A Bose mixture of 10 + 2 particles with masses 1 and 2

In the 3D continuum (ħ = 1), 10 bosons A of mass 1 and 2 bosons B of mass 2 attract through −g/r, with g = 1 for AA, 1 for BB and 4 for AB. Bound the lowest energy E at zero total momentum.

Final and intermediate bounds are rounded outwards (lower ones down, upper ones up). Gaps come from the printed bounds.

1. Sharing the kinetic energy. Give like pairs k = (pᵢ − pⱼ)/2, and unlike ones, with i in A, k = xpᵢ − ypⱼ, where x + y = 1. Each k is conjugate to its pair's separation, so if the kinetic energy is Σ ak², H is a sum of hydrogen atoms, each at least −g²/(4a). Let S and S′ be each species' sum of p², and ±Q its total momentum. Then Σ k² is (10S − Q²)/4 over AA, (2S′ − Q²)/4 over BB, and 2x²S + 10y²S′ + 2xyQ² over AB. Matching the kinetic energy fixes the three a. The best x below comes from a scan.
x = 1/2: (13/72)(10S − Q²)/4 + (1/72)(2S′ − Q²)/4 + (7/72)(S/2 + 5S′/2 + Q²/2) = S/2 + S′/4,
so E ≥ −(45·1²/(13/72) + 1²/(1/72) + 20·4²/(7/72))/4 = −82188/91 ≥ −903.2.
x = 2/3: (1/7)(10S − Q²)/4 + (1/7)(2S′ − Q²)/4 + (9/56)(8S/9 + 10S′/9 + 4Q²/9) = S/2 + S′/4,
so E ≥ −(45·1²/(1/7) + 1²/(1/7) + 20·4²/(9/56))/4 = −10409/18 ≥ −578.3.
x = 0.78: (1405/17672)(10S − Q²)/4 + (4601/17672)(2S′ − Q²)/4 + (4375/17672)(1.2168S + 0.484S′ + 0.3432Q²) = S/2 + S′/4,
so E ≥ −(45·1²/(1405/17672) + 1²/(4601/17672) + 20·4²/(4375/17672))/4 ≥ −465.7.

2. Local energy. For ψ > 0, E is at least the least Hψ/ψ (Barta). Take a product of e^(−cr) over pairs, with c = μg and μ the reduced mass. Every 1/r cancels, each pair leaves −c²/(2μ), and each angle leaves −w cos θ, with w the product of the corner's two c over its mass. Maximize each triangle's three angles together. With unit vectors eᵢ along the opposite sides, taken round the triangle, Σ wᵢ cos θᵢ = w₁w₂w₃(Σ 1/wᵢ² − |Σ eᵢ/wᵢ|²)/2. Drop the square, unless one 1/w outweighs the other two: then the maximum is on a line, the two larger w less the smallest. Here c = 1/2 for AA, 1 for BB and 8/3 for AB, and the pairs leave −45·(1/4) − 1/2 − 20·(16/3) = −1421/12.
120 triangles AAA: w = 1/4, 1/4, 1/4 give at most 3·(1/4)/2 = 0.375
90 triangles AAB: w = 4/3, 4/3, 32/9 give at most ((32/9)·(4/3)/(4/3) + (32/9)·(4/3)/(4/3) + (4/3)·(4/3)/(32/9))/2 ≤ 3.806
Ten triangles ABB: w = 64/9, 4/3, 4/3 give at most ((64/9)·(4/3)/(4/3) + (64/9)·(4/3)/(4/3) + (4/3)·(4/3)/(64/9))/2 ≤ 7.237
So E ≥ −1421/12 − 120·0.375 − 90·3.806 − 10·7.237 = −86749/150 ≥ −578.4.

3. Product states. Any state bounds E from above, by −V²/(4T) after the best dilation, where V is its attraction and T its kinetic energy less the centre of mass's. N particles of mass m add N(1/m − 1/14)⟨p²⟩/2 to T. Clouds from e^(−ar) and e^(−br) have ⟨1/r₁₂⟩ = ab(a² + 3ab + b²)/(a + b)³, which is 5a/8 at a = b. For e^(−ar²/2) and e^(−br²/2) it's 2√(ab/(π(a + b))). T is 65/14 of an A's ⟨p²⟩ plus 3/7 of a B's.
With A in e^(−4r) and B in e^(−7r), T = (65/14)·16 + (3/7)·49 = 667/7 and V = 45·5·4/8 + 5·7/8 + 80·4·7·(4² + 3·4·7 + 7²)/11³ ≥ 367.63. So E ≤ −367.63²/(4·(667/7)) ≤ −354.5.
With A in e^(−3r²/2) and B in e^(−4r²), T = 1.5·((65/14)·3 + (3/7)·8) = 729/28 and V = (2/√π)(45·√(3/2) + √4 + 80·√(24/11)) ≥ 197.78. So E ≤ −197.78²/(4·(729/28)) ≤ −375.6.

Result: −465.7 ≤ E ≤ −375.6. Relative to the trial state's total binding, 375.6, the gaps are 140% (shared kinetic energy at x = 1/2), 54.0% (shared kinetic energy at x = 2/3), 24.0% (shared kinetic energy at x = 0.78) and 54.0% (local energy). Alone, each species' energy is at least −N²(N − 1)mg²/16 (Hall–Post), or −225/4 − 1/2 in all, so mixing gains at least 318.8.

Second case. 10 bosons A of mass 1 and 2 bosons B of mass 2 attract through −g/r, with g = 4 for AA, 1 for BB and 2 for AB.

1. Sharing the kinetic energy.
x = 1/2: (13/72)(10S − Q²)/4 + (1/72)(2S′ − Q²)/4 + (7/72)(S/2 + 5S′/2 + Q²/2) = S/2 + S′/4,
so E ≥ −(45·4²/(13/72) + 1²/(1/72) + 20·2²/(7/72))/4 = −111078/91 ≥ −1221.
x = 2/3: (1/7)(10S − Q²)/4 + (1/7)(2S′ − Q²)/4 + (9/56)(8S/9 + 10S′/9 + 4Q²/9) = S/2 + S′/4,
so E ≥ −(45·4²/(1/7) + 1²/(1/7) + 20·2²/(9/56))/4 = −49903/36 ≥ −1387.
x = 0.52: (1895/10658)(10S − Q²)/4 + (289/10658)(2S′ − Q²)/4 + (4375/42632)(0.5408S + 2.304S′ + 0.4992Q²) = S/2 + S′/4,
so E ≥ −(45·4²/(1895/10658) + 1²/(289/10658) + 20·2²/(4375/42632))/4 ≥ −1217.

2. Local energy. Here c = 2 for AA, 1 for BB and 4/3 for AB, and the pairs leave −45·4 − 1/2 − 20·(4/3) = −1243/6.
120 triangles AAA: w = 4, 4, 4 give at most 3·4/2 = 6
90 triangles AAB: w = 8/3, 8/3, 8/9 give at most 8/3 + 8/3 − 8/9 ≤ 4.445
Ten triangles ABB: w = 16/9, 2/3, 2/3 give at most ((16/9)·(2/3)/(2/3) + (16/9)·(2/3)/(2/3) + (2/3)·(2/3)/(16/9))/2 ≤ 1.903
So E ≥ −1243/6 − 120·6 − 90·4.445 − 10·1.903 ≥ −1347.

3. Product states. T is 65/14 of an A's ⟨p²⟩ plus 3/7 of a B's.
With A in e^(−r) and B in e^(−r), T = 65/14 + 3/7 = 71/14 and V = 180·5·1/8 + 5·1/8 + 40·5·1/8 ≥ 138.12. So E ≤ −138.12²/(4·(71/14)) ≤ −940.
With A in e^(−r²/2) and B in e^(−r²/2), T = 1.5·(65/14 + 3/7) = 213/28 and V = (2/√π)(180·√(1/2) + √(1/2) + 40·√(1/2)) ≥ 176.33. So E ≤ −176.33²/(4·(213/28)) ≤ −1021.

Result: −1217 ≤ E ≤ −1021. Relative to the trial state's total binding, 1021, the gaps are 19.6% (shared kinetic energy at x = 1/2), 35.8% (shared kinetic energy at x = 2/3), 19.2% (shared kinetic energy at x = 0.52) and 31.9% (local energy). Alone, each species' energy is at least −N²(N − 1)mg²/16 (Hall–Post), or −900 − 1/2 in all, so mixing gains at least 120.

Third case. 10 bosons A of mass 1 and 2 bosons B of mass 2 attract through −g/r, with g = 1 for AA, 3 for BB and 1 for AB.

1. Sharing the kinetic energy.
x = 1/2: (13/72)(10S − Q²)/4 + (1/72)(2S′ − Q²)/4 + (7/72)(S/2 + 5S′/2 + Q²/2) = S/2 + S′/4,
so E ≥ −(45·1²/(13/72) + 3²/(1/72) + 20·1²/(7/72))/4 = −25092/91 ≥ −275.8.
x = 2/3: (1/7)(10S − Q²)/4 + (1/7)(2S′ − Q²)/4 + (9/56)(8S/9 + 10S′/9 + 4Q²/9) = S/2 + S′/4,
so E ≥ −(45·1²/(1/7) + 3²/(1/7) + 20·1²/(9/56))/4 = −2261/18 ≥ −125.7.

2. Local energy. Here c = 1/2 for AA, 3 for BB and 2/3 for AB, and the pairs leave −45·(1/4) − 9/2 − 20·(1/3) = −269/12.
120 triangles AAA: w = 1/4, 1/4, 1/4 give at most 3·(1/4)/2 = 0.375
90 triangles AAB: w = 1/3, 1/3, 2/9 give at most ((1/3)·(1/3)/(2/9) + (1/3)·(2/9)/(1/3) + (1/3)·(2/9)/(1/3))/2 ≤ 0.4723
Ten triangles ABB: w = 4/9, 1, 1 give at most 1 + 1 − 4/9 ≤ 1.556
So E ≥ −269/12 − 120·0.375 − 90·0.4723 − 10·1.556 ≥ −125.5.

3. Product states. T is 65/14 of an A's ⟨p²⟩ plus 3/7 of a B's.
With A in e^(−2r) and B in e^(−3r), T = (65/14)·4 + (3/7)·9 = 157/7 and V = 45·5·2/8 + 3·5·3/8 + 20·2·3·(2² + 3·2·3 + 3²)/5³ = 91.635. So E ≤ −91.635²/(4·(157/7)) ≤ −93.5.
With A in e^(−r²/2) and B in e^(−r²), T = 1.5·(65/14 + (3/7)·2) = 33/4 and V = (2/√π)(45·√(1/2) + 3·√1 + 20·√(2/3)) ≥ 57.716. So E ≤ −57.716²/(4·(33/4)) ≤ −100.9.

Result: −125.5 ≤ E ≤ −100.9. Relative to the trial state's total binding, 100.9, the gaps are 173% (shared kinetic energy at x = 1/2), 24.6% (shared kinetic energy at x = 2/3) and 24.4% (local energy). Alone, each species' energy is at least −N²(N − 1)mg²/16 (Hall–Post), or −225/4 − 9/2 in all, so mixing gains at least 40.1.